The 5gσ level of SH¹⁶⁺ at R = 0.5 bohr

An electron in ℝ³ has H = −½Δ − 16/r_A − 1/r_B in atomic units, with A and B fixed 0.5 apart. In ξ = (r_A+r_B)/0.5 and η = (r_B−r_A)/0.5, 5gσ has axial angular momentum m = 0, no node in ξ and 4 nodes in η. We enclose the 5gσ eigenvalue E.

Bounds are rounded outwards (lower ones down, upper ones up). Gaps and percentages come from the printed numbers, unless stated otherwise.

At R = 0 the level is the 5g state of charge 17, at −289/50. 1sσ, 2pσ, 3dσ, 4fσ and 5gσ never cross, so at large R they end at −128 (n = 1 on A), −32 (n = 2 on A), −128/9 (n = 3 on A), −8 (n = 4 on A) and −128/25 (n = 5 on A), 5gσ with parabolic numbers n₁ = 0, n₂ = 4. The united-atom series −289/50 − (9248/86625)R² estimates −5.8067, without proof.

With E = −8p², 2r_Ar_B(H−E) splits into
X = −∂(ξ²−1)∂ + p²(ξ²−1) − 8.5ξ on ξ > 1 and Y = −∂(1−η²)∂ + p²(1−η²) − 7.5η on |η| < 1.
Let α be X's lowest eigenvalue, and β Y's fifth. Both grow with p, and they cancel at the p of 5gσ. So any p and λ with α ≥ λ ≥ −β prove E ≥ −8p², and the reverse inequalities prove the reverse.

For a lower bound take p = 0.855 and λ = −20.7, and put ν = 8.5/2p = 850/171 and x = 1.71(ξ−1). Expand in Laguerre functions, f = e^(−x/2) Σ cₖLₖ(x). X is the diagonal 3.42(k+1/2) − ν(ν−1) − 8.5, plus D†D with D = x d/dx + x/2 − 679/171. D†D is a sum of squares that link neighbouring k. Dropping the squares that reach k ≥ 4 can only lower X + 20.7. It leaves a diagonal tail ≥ 7.85 and this form, exact in the proof and rounded here:
−5.828c₀² − 2.408c₁² + 1.012c₂² + 4.432c₃² + (3.971c₀ + c₁)² + (2.971c₁ + 2c₂)² + (1.971c₂ + 3c₃)².
Gaussian elimination, here and below on the exact form, gives the pivots 9.94 (c₀), 5.83 (c₁), 2.84 (c₂), 1.13 (c₃). Each negative one counts an eigenvalue under λ, and with no negative pivot, α ≥ −20.7.

On series Σ (2l+1)uₗPₗ(η) of Legendre polynomials, Y − 20.7 has the form Σ [(2l+1)(l²+l−28.2)uₗ² + 7.5(l+1)(uₗ−uₗ₊₁)² + 0.731025(l+1)(l+2)(uₗ−uₗ₊₂)²/(2l+3)]. Dropping the squares that reach l ≥ 8 leaves a tail ≥ 43.8 and this symmetric 8×8 band matrix:
l | diagonal | to l+1 | to l+2 | pivot
0 | −20.21 | −7.5 | −0.4874 | −20.2
1 | −55.22 | −15 | −0.8772 | −52.4
2 | −71.76 | −22.5 | −1.253 | −67.6
3 | −58.40 | −30 | −1.625 | −51.1
4 | −3.053 | −37.5 | −1.994 | 14.1
5 | 106.3 | −45 | −2.362 | 11.7
6 | 278.9 | −52.5 | – | 62.8
7 | 471.9 | – | – | 409
With 4 negative pivots, β ≥ 20.7 and E ≥ −8(0.855)² ≥ −5.849.

For an upper bound keep every square, but set the coefficients with k ≥ 4 or l ≥ 8 to zero, which can only raise α and β. At p = 0.85, λ = −20.75 and ν = 5, X + 20.75 gives
−6.05c₀² − 2.65c₁² + 0.75c₂² + 4.15c₃² + (4c₀ + c₁)² + (3c₁ + 2c₂)² + (2c₂ + 3c₃)² + c₃²,
which is about −1.1 at (c₀, c₁, c₂, c₃) = (−2, 5, −5, 2), so α < −20.75. Y − 20.75 gives Σ [(2l+1)(l²+l−28.25)uₗ² + 7.5(l+1)(uₗ−uₗ₊₁)² + 0.7225(l+1)(l+2)(uₗ−uₗ₊₂)²/(2l+3)]:
l | diagonal | to l+1 | to l+2 | pivot
0 | −20.27 | −7.5 | −0.4817 | −20.3
1 | −55.38 | −15 | −0.867 | −52.6
2 | −72.03 | −22.5 | −1.239 | −67.8
3 | −58.78 | −30 | −1.606 | −51.5
4 | −3.541 | −37.5 | −1.970 | 13.5
5 | 105.7 | −45 | −2.334 | 6.64
6 | 280.9 | −52.5 | – | −101
7 | 534.1 | – | – | 582
With 5 negative pivots, β < 20.75 and E < −5.780.

Keeping N Laguerre and L Legendre terms, and tuning p, gives these bounds on E. The spreads are the distances between the two bounds on α, and on β, at the true p.
N | L | α spread | β spread | lower | upper | gap/(−E) | time
0 | 0 | – | – | −14.7 | none | – | 6 ms
2 | 6 | 7 | 0.8 | −6.77 | −3.88 | 50% | 7 ms
3 | 6 | 2 | 0.8 | −6.16 | −5.45 | 12% | 7 ms
4 | 8 | 0.08 | 0.001 | −5.816 | −5.794 | 0.38% | 6 ms
5 | 8 | 3×10⁻⁷ | 0.001 | −5.80845 | −5.80808 | 0.0064% | 9 ms
5 | 10 | 3×10⁻⁷ | 2×10⁻⁷ | −5.80809345 | −5.80809330 | 2.6×10⁻⁶% | 7 ms
The first row, with no squares, solves 2p + 4.25/p − 18.0625/p² = −4. With long cuts but one whole group of squares omitted, the bound is −9.27 without 7.5(1−η) (60% too low), −7.76 without D†D (34% too low) and −5.906 without p²(1−η²) (1.7% too low). The estimate −5.8067 was 0.024% too high.

Uncertified, the eigenfunctions of X and Y for 5gσ have ⟨ξ⟩ = 5.248, ⟨ξ²⟩ = 30.57, ⟨η⟩ = −0.099 and ⟨η²⟩ = 0.513. So ⟨1/r_A⟩ = 4(5.248 − 0.099)/(30.57 − 0.513) = 0.685, ⟨1/r_B⟩ = 4(5.248 + 0.099)/(30.57 − 0.513) = 0.712. Their unrounded values give ⟨−½Δ⟩ = 5.87 and, by the virial theorem, dE/dR = −0.12.

Going through the components of 5g, cuts that reach a gap of 0.01% before rounding give:
level | ξ, η nodes | p | N | L | E
5gσ | 0, 4 | 0.85 | 5 | 8 | [−5.8085, −5.8080]
5gπ | 0, 3 | 0.85 | 5 | 7 | [−5.8034, −5.8029]
5gδ | 0, 2 | 0.85 | 4 | 6 | [−5.7894, −5.7889]
5gφ | 0, 1 | 0.85 | 4 | 5 | [−5.7693, −5.7689]
5gγ | 0, 0 | 0.85 | 3 | 4 | [−5.7460, −5.7458]
This proves 5gσ < 5gπ < 5gδ < 5gφ < 5gγ.